A one-dimensional cluster ABCD with contact forces

The real line holds one particle A of mass 2, one particle B of mass 1, one particle C of mass 1 and one particle D of mass 4. H = Σpᵢ²/2mᵢ + Σgᵢⱼδ(xᵢ − xⱼ) over six pairs (ħ = 1), where g(AB) = −2, g(AC) = 1, g(AD) = −3, g(BC) = −3, g(BD) = −4 and g(CD) = −2. Is ABCD stable, and where is the bottom E of its spectrum?

Decimal bounds, including those on the margin of stability, are rounded outwards (lower ones down, upper ones up). Percentages come from the printed bounds.

A pair of reduced mass μ has the cusp exp(−κ|x|), with κ = −μg: κ(AB) = 2 × 2/3 = 4/3, κ(AC) = −1 × 2/3 = −2/3, κ(AD) = 3 × 4/3 = 4, κ(BC) = 3 × 1/2 = 3/2, κ(BD) = 4 × 4/5 = 16/5 and κ(CD) = 2 × 4/5 = 8/5. So AB is bound at −½ × 4/3 × 2 = −4/3, AD is bound at −½ × 4 × 3 = −6, BC is bound at −½ × 3/2 × 3 = −9/4, BD is bound at −½ × 16/5 × 4 = −32/5 and CD is bound at −½ × 8/5 × 2 = −8/5.

Hall–Post: the internal kinetic energy is the sum of the pairs' relative ones with weights (mᵢ + mⱼ)/8, and each weight divides that pair's energy. Dropping the AC repulsion leaves E ≥ −(4/3)/(3/8) − 6/(3/4) − (9/4)/(1/4) − (32/5)/(5/8) − (8/5)/(5/8) = −1501/45 ≥ −33.3556.

Barta: E is at least the least Hψ/ψ of any positive ψ. The product ψ of the six cusps cancels every δ, and decays in each gap at the rate a = Σκ of the pairs spanning it. With vᵢ = −∂ᵢ ln ψ/mᵢ, the twelve orderings up to reflection have
ordering | a | v | Hψ/ψ = −Σ½mv² | probability
ABCD | 14/3, 241/30, 44/5 | −7/3, −101/30, −23/30, 11/5 | −18977/900 | 0.0378
ABDC | 14/3, 241/30, 73/30 | −7/3, −101/30, 7/5, 73/30 | −16193/900 | 0.1368
ACBD | 14/3, 253/30, 44/5 | −7/3, −113/30, −11/30, 11/5 | −20057/900 | 0.0360
ACDB | 14/3, 253/30, 181/30 | −7/3, −113/30, 3/5, 181/30 | −28313/900 | 0.0526
ADBC | 14/3, 82/15, 73/30 | −7/3, −1/5, 91/30, 73/30 | −11777/900 | 0.2011
ADCB | 14/3, 82/15, 181/30 | −7/3, −1/5, −17/30, 181/30 | −21497/900 | 0.0811
BACD | 181/30, 241/30, 44/5 | −181/30, −1, −23/30, 11/5 | −26257/900 | 0.0293
BADC | 181/30, 241/30, 73/30 | −181/30, −1, 7/5, 73/30 | −23473/900 | 0.1058
BCAD | 181/30, 82/15, 44/5 | −181/30, 17/30, −5/3, 11/5 | −27737/900 | 0.0430
BDAC | 181/30, 253/30, 73/30 | −181/30, −3/5, 3, 73/30 | −27793/900 | 0.1008
CABD | 73/30, 253/30, 44/5 | −73/30, −3, −11/30, 11/5 | −19537/900 | 0.0691
CBAD | 73/30, 82/15, 44/5 | −73/30, −91/30, −5/3, 11/5 | −18017/900 | 0.1066
The least value, in ACDB, proves E ≥ −28313/900 ≥ −31.4589. The probabilities go as 1/Πa, and averaging with their unrounded values gives E ≤ −21.9700.

The v need not be a gradient. Squaring ∂ᵢ + mᵢvᵢ proves E ≥ −max Σ½mv² whenever the separation speeds of two neighbours, before and after their exchange, add up to at least −2g: 4 for AB, −2 for AC, 6 for AD, 6 for BC, 8 for BD and 4 for CD. The optimum rounds to this, with v reversed and negated in mirror images.
ordering | v | Σ½mv²
ABCD | −2.81, −3.23, 0, 2.21 | 22.88075
ABDC | −3.06, −2.87, 1.44, 3.23 | 22.8457
ACBD | −2.19, −3.77, −1, 2.28 | 22.79935
ACDB | −1.89, −3.29, 0.47, 5.19 | 22.894
ADBC | −3.05, −0.3, 3.39, 3.91 | 22.8726
ADCB | −2.66, −0.11, 0.13, 5.61 | 22.8443
BACD | −5.3, −0.88, −0.81, 1.96 | 22.83065
BADC | −5.23, −1.42, 1.37, 2.6 | 22.82665
BCAD | −5.11, 0.53, −1.54, 1.91 | 22.8643
BDAC | −5.12, −0.56, 2.65, 2.05 | 22.85815
CABD | −2.46, −2.88, −1.11, 2.33 | 22.79405
CBAD | −3.61, −3.25, −1.02, 2.23 | 22.7835
In BDAC, for instance, BD has 4.56 + 3.44 = 8 with DBAC, DA has 3.21 + 2.79 = 6 with BADC and AC has −0.6 − 1.4 = −2 with BDCA. Hence E ≥ −22.894.

For an upper bound, let the rate in a gap depend freely on the two groups that it separates: a = 5.3 for A–BCD, 5.5 for B–ACD, 2.9 for C–ABD, 8.8 for D–ABC, 8.3 for AB–CD, 8.2 for AC–BD and 6.1 for AD–BC.
ordering | probability, rounded to sum to 1 | v | Σ½mv² | contacts Σga
ABCD | 0.0393 | −2.65, −3, −0.5, 2.2 | 21.33 | −10.6 − 24.9 − 17.6 = −53.1
ABDC | 0.1192 | −2.65, −3, 1.35, 2.9 | 19.37 | −10.6 − 33.2 − 5.8 = −49.6
ACBD | 0.0398 | −2.65, −2.9, −0.6, 2.2 | 21.09 | 5.3 − 24.6 − 35.2 = −54.5
ACDB | 0.0636 | −2.65, −2.9, 0.675, 5.5 | 27.26 | 5.3 − 16.4 − 22 = −33.1
ADBC | 0.1621 | −2.65, −0.2, 3.2, 2.9 | 16.43 | −15.9 − 24.4 − 8.7 = −49
ADCB | 0.0855 | −2.65, −0.2, 0.6, 5.5 | 22.41 | −15.9 − 12.2 − 16.5 = −44.6
BACD | 0.0378 | −5.5, −1.4, −0.5, 2.2 | 26.89 | −11 + 8.3 − 17.6 = −20.3
BADC | 0.1148 | −5.5, −1.4, 1.35, 2.9 | 24.94 | −11 − 24.9 − 5.8 = −41.7
BCAD | 0.0515 | −5.5, −0.6, −1.35, 2.2 | 26.81 | −16.5 + 6.1 − 26.4 = −36.8
BDAC | 0.1162 | −5.5, −0.675, 2.65, 2.9 | 27.26 | −22 − 24.6 + 2.9 = −43.7
CABD | 0.0726 | −2.9, −2.65, −0.6, 2.2 | 21.09 | 2.9 − 16.4 − 35.2 = −48.7
CBAD | 0.0976 | −2.9, −3.2, −1.35, 2.2 | 20.83 | −8.7 − 12.2 − 26.4 = −47.3
The unrounded entries give E ≤ −22.4169, and sums of 3, 8 and 24 such functions give −22.4520, −22.5446 and −22.5670 (1.2 s).

Against E ≤ −22.5670, relative gaps are 48% for Hall–Post, 39% for Barta and 1.2% for the unrounded v, whose bound is −22.8426 (30 ms). Dropping the AC repulsion lowers that to −24.551. Uncertified, the optimum's multipliers (and the trial state) give probability 0.129 (0.149) to ADBC, 0.135 (0.125) to BDAC and 0.123 (0.119) to BADC, the trial state's three likeliest orderings, while ⟨δ⟩ is 2.93 (2.88) for AB, 1.49 (1.64) for AC, 4.51 (4.54) for AD, 2.33 (2.23) for BC, 4.02 (3.99) for BD and 2.35 (2.39) for CD.

The same bound on the fragments gives thresholds of at least −17.2609 for C + ABD, at least −13.1985 for A + BCD, −33/4 for AD + BC, at least −6.7637 for B + ACD, −32/5 for AC + BD, at least −3.4106 for D + ABC and −44/15 for AB + CD. So ABCD is stable, by at least 5.3061, or about 24% of |E|.